Zero-point energy of ¹³⁰Te⁸⁰Se from local energies

The ³Σ⁻ state of ¹³⁰Te⁸⁰Se, not rotating and with electron spin ignored, is modelled in cm⁻¹ on the whole line by

H = −0.6678 d²/dx² + V, V = 36810y² + 400y³ + 2000y⁴, y = 1 − e⁻ˣ < 1.

Here x = 1.4(r − 2.379) for a bond length r in Å, and the reduced mass 49.478 u gives the kinetic coefficient K = 0.6678. V was fitted to B3LYP/def2-TZVPP energies from 2.17 to 2.68 Å (rms error 0.6 cm⁻¹ about its unrounded minimum) and made to keep a single well outside that range; the rounded numbers define H.

Enclose the lowest eigenvalue E₀, and test the spectroscopic formulas for ¹³⁰Te⁸⁰Se against it. All claims are about this model, not about experiment.

Bounds, including any figure marked "at least", are rounded outwards (lower ones down, upper ones up). Slacks and percentages come from the printed numbers.

Expanding, V = 36810(x² − 0.9891x³ + 0.6214x⁴ + …). Perturbation theory then gives levels Y₀₀ + ωₑ(v + ½) − ωₑxₑ(v + ½)², with ωₑ = 2√(0.6678·36810) = 313.5711594, ωₑxₑ = 0.6026373 and Dunham's constant Y₀₀ = 0.0126820.

A Morse curve D(y − η)² has levels (2v + 1)√(KD)(1 − η) − K(v + ½)². With D = 36799 and η = −1.3×10⁻⁵, V minus that curve is about −6.219×10⁻⁶ − 0.9568y + 11y² + 400y³ + 2000y⁴, which is at least −0.012 (lowest at y = 0.020). So

E₀ ≥ √(0.6678·36799)·1.000013 − 0.6678/4 − 0.012 ≥ 156.585.

For A = d/dx + W(y), H = K A†A + U with U = V − KW² + K(1 − y)dW/dy, so E₀ ≥ min U. A linear W repeats the Morse comparison. A term wy² in W would cancel the 400y³ at w ≈ 1.28, and keeps U bounded below for |w| < √(2000/0.6678) = 54.7. Take

W = −0.49457 + 234.8y + 1.27y²,
U ≈ 156.6361 − 0.00663y − 7.366y² + 1.729y³ + 1999y⁴.

U has minima 156.6295 at y = −0.043 and 156.6292 at y = 0.043, so E₀ ≥ 156.629. That removes 70% of the Morse bound's slack. It is still 0.019 under the best upper bound below, 156.6475552. In an uncertified grid solution the discarded K⟨A†A⟩ accounts for under 10⁻⁵ cm⁻¹, and the rest is the mean of U above the bound.

From above, take φ = exp(−234.51x − 235e⁻ˣ). Integrating by parts, 470⟨yⁿ⁺¹⟩ = (0.98 − n)⟨yⁿ⟩ + n⟨yⁿ⁻¹⟩, so ⟨y⟩ = 0.002085, ⟨y²⟩ = 0.00212757085, ⟨y³⟩ = 4.2555×10⁻⁶ and ⟨y⁴⟩ = 1.35619×10⁻⁵. The kinetic energy is 0.6678·234.51/2, and

E₀ ≤ ⟨H⟩ ≈ 78.3028890 + 78.3158829 + 0.0017022 + 0.0271239, at most 156.647598.

The local energy Hφ/φ ≈ 156.773 − 3.139y − 69.25y² + 400y³ + 2000y⁴ has variance σ² = 0.029909. Also V ≥ 36800y² − 1, which puts E₁ above 467.7. Temple's inequality, E₀ ≥ ⟨H⟩ − σ²/(E₁ − ⟨H⟩), then lowers ⟨H⟩ by 0.029909/(467.7 − 156.647598) ≈ 0.0000962, to E₀ ≥ 156.647501.

Now multiply φ by a polynomial F(y). Any positive ψ gives Barta's bound E₀ ≥ min Hψ/ψ, which is the factorization with W = −ψ′/ψ; a linear program chooses F for it. Temple's bound uses the F of lowest energy (Ritz's). Each slack is the distance below 156.6475552, relative to the anharmonic shift |E₀ − ωₑ/2| = 0.138.

degree ≤ | Barta | slack | Temple | slack | Ritz (upper) | time
0 | 154.53 | 1530% | 156.647501 | 0.039% | 156.647598 | 200 ms
2 | 156.601 | 34% | 156.647538 | 0.012% | 156.6475636 | 400 ms
4 | 156.626 | 16% | 156.6475550 | 0.00014% | 156.6475552 | 400 ms
6 | 156.64713 | 0.31% | 156.6475551 | 7.2×10⁻⁵% | 156.6475552 | 700 ms
8 | 156.6475498 | 0.0039% | 156.6475551 | 7.2×10⁻⁵% | 156.6475552 | 1.3 s

Barta's certificate for degree ≤ 6 is F = 1 + 0.0046878y + 0.094026y² − 0.35343y³ − 1.867y⁴ − 1.385y⁵ + 2.51y⁶. Its local energy dips to 156.647135 at y = −0.088, 156.647135 at y = −0.005 and 156.647135 at y = 0.073, while φ has an rms width of 0.046 in y. Sturm's theorem shows that neither F nor (H − 156.64713)(Fφ)/φ has a root with y ≤ 1.

Barta's bound passes Temple's for φ alone at degree 8. For ¹³⁰Te⁸⁰Se the best enclosure is 156.6475551 ≤ E₀ ≤ 156.6475552 cm⁻¹. Hence ωₑ/2 = 156.786 is too high by at least 0.13, ωₑ/2 − ωₑxₑ/4 = 156.6349 is too low by at least 0.012 and ωₑ/2 − ωₑxₑ/4 + Y₀₀ = 156.6476024 is too high by at least 4.7×10⁻⁵.

Gaps and ratios use the printed bounds unless stated. Intermediate decimals and uncertified values are each rounded from full precision. The final lower bound is the table's at degree 6, and the worked certificates are lower rungs.